Anticommutation bounds for Ising bonds with mixed axes on a hexagonal trapezohedron

With Pauli matrices X, Y, Z on 14 sites, H is the sum of
−XᵢXⱼ on i–j = 1–12, 2–3, 3–4, 5–6, 6–7, 8–9, 9–10, 11–12
−2ZᵢZⱼ on i–j = 1–2, 1–13, 2–14, 3–13, 4–5, 4–14, 5–13, 6–14, 7–8, 7–13, 8–14, 9–13, 10–11, 10–14, 11–13, 12–14
Bound its lowest eigenvalue E₀.

Bounds, including those on the stars' eigenvalues, are rounded outwards (lower ones down, upper ones up). Percentages come from the printed bounds.

The 24 terms alone give E₀ ≥ −8×1 − 16×2 = −40. If strings P anticommute in pairs, (Σ cP)² = Σ c². Split H into such groups, and add up their minima:
  −X₁X₁₂ − 2Z₁Z₁₃ ≥ −√5
  −X₂X₃ − 2Z₂Z₁₄ ≥ −√5
  −X₃X₄ − 2Z₄Z₁₄ ≥ −√5
  −X₅X₆ − 2Z₅Z₁₃ ≥ −√5
  −X₆X₇ − 2Z₇Z₁₃ ≥ −√5
  −X₈X₉ − 2Z₈Z₁₄ ≥ −√5
  −X₉X₁₀ − 2Z₁₀Z₁₄ ≥ −√5
  −X₁₁X₁₂ − 2Z₁₁Z₁₃ ≥ −√5
  the 8 terms left, one by one, ≥ −16
So E₀ ≥ −8×√5 − 8×2 ≥ −33.889.

Halving some terms between two groups does better:
  −0.5X₁X₁₂ − 2Z₁Z₂ ≥ −√4.25
  −0.5X₁X₁₂ − 2Z₁Z₁₃ ≥ −√4.25
  −0.5X₂X₃ − 2Z₂Z₁₄ ≥ −√4.25
  −0.5X₂X₃ − 2Z₃Z₁₃ ≥ −√4.25
  −0.5X₃X₄ − 2Z₄Z₅ ≥ −√4.25
  −0.5X₃X₄ − 2Z₄Z₁₄ ≥ −√4.25
  −0.5X₅X₆ − 2Z₅Z₁₃ ≥ −√4.25
  −0.5X₅X₆ − 2Z₆Z₁₄ ≥ −√4.25
  −0.5X₆X₇ − 2Z₇Z₈ ≥ −√4.25
  −0.5X₆X₇ − 2Z₇Z₁₃ ≥ −√4.25
  −0.5X₈X₉ − 2Z₈Z₁₄ ≥ −√4.25
  −0.5X₈X₉ − 2Z₉Z₁₃ ≥ −√4.25
  −0.5X₉X₁₀ − 2Z₁₀Z₁₁ ≥ −√4.25
  −0.5X₉X₁₀ − 2Z₁₀Z₁₄ ≥ −√4.25
  −0.5X₁₁X₁₂ − 2Z₁₁Z₁₃ ≥ −√4.25
  −0.5X₁₁X₁₂ − 2Z₁₂Z₁₄ ≥ −√4.25
So E₀ ≥ −16×√4.25 ≥ −32.985.

Or split H into stars, each with half of each of one site's bonds. Their lowest eigenvalues are at least −2.062 for {1,2,4,5,7,8,10,11}, −1.415 for {3,6,9,12} and −6 for {13,14}, so E₀ ≥ −34.156.

From above, take a stabilizer state with Z₁Z₂ = Z₁Z₁₃ = Z₂Z₁₄ = Z₃Z₁₃ = Z₄Z₅ = Z₄Z₁₄ = Z₆Z₁₄ = Z₇Z₈ = Z₇Z₁₃ = Z₉Z₁₃ = Z₁₀Z₁₁ = Z₁₀Z₁₄ = Z₁₂Z₁₄ = +1. Then Z₅Z₁₃ = Z₁Z₂·Z₁Z₁₃·Z₂Z₁₄·Z₄Z₅·Z₄Z₁₄ = +1, Z₈Z₁₄ = Z₁Z₂·Z₁Z₁₃·Z₂Z₁₄·Z₇Z₈·Z₇Z₁₃ = +1 and Z₁₁Z₁₃ = Z₁Z₂·Z₁Z₁₃·Z₂Z₁₄·Z₁₀Z₁₁·Z₁₀Z₁₄ = +1. The other 8 terms average 0, as each anticommutes with one of these (X₁X₁₂ with Z₁Z₂, X₂X₃ with Z₁Z₂, X₃X₄ with Z₃Z₁₃, X₅X₆ with Z₄Z₅, X₆X₇ with Z₆Z₁₄, X₈X₉ with Z₇Z₈, X₉X₁₀ with Z₉Z₁₃, X₁₁X₁₂ with Z₁₀Z₁₁). So E₀ ≤ −16×2 = −32.

A Lanczos vector on 16,384 states certifies E₀ ≤ −32.66662. Relative to that upper bound, the groups are 0.97% off, the stars 4.6% and the stabilizer state 2.0%. A moment bound minimizes ⟨H⟩ requiring only ⟨O†O⟩ ≥ 0, for O in the span of 1 and:
  the 42 single Paulis (21 moments after symmetry): no gain over −40
  the 24 terms, knowing only which anticommute (Lovász): E₀ ≥ −32.985, 0.97% off
  the terms, with their true products (43 moments): E₀ ≥ −32.985, 0.97% off
  + all strings on a site or bond (133 moments, 0.2 s): E₀ ≥ −32.688, 0.065% off
  + products of touching terms (350 moments, 0.6 s): E₀ ≥ −32.6667, <0.001% off
  + products of any two terms (1319 moments, 14 s): E₀ ≥ −32.6667, <0.001% off

Uncertified means of each type of term:
term | Lovász | last relaxation | a ground state
XX | 0.243 | 0.167 | 0.167
ZZ | 0.970 | 0.979 | 0.979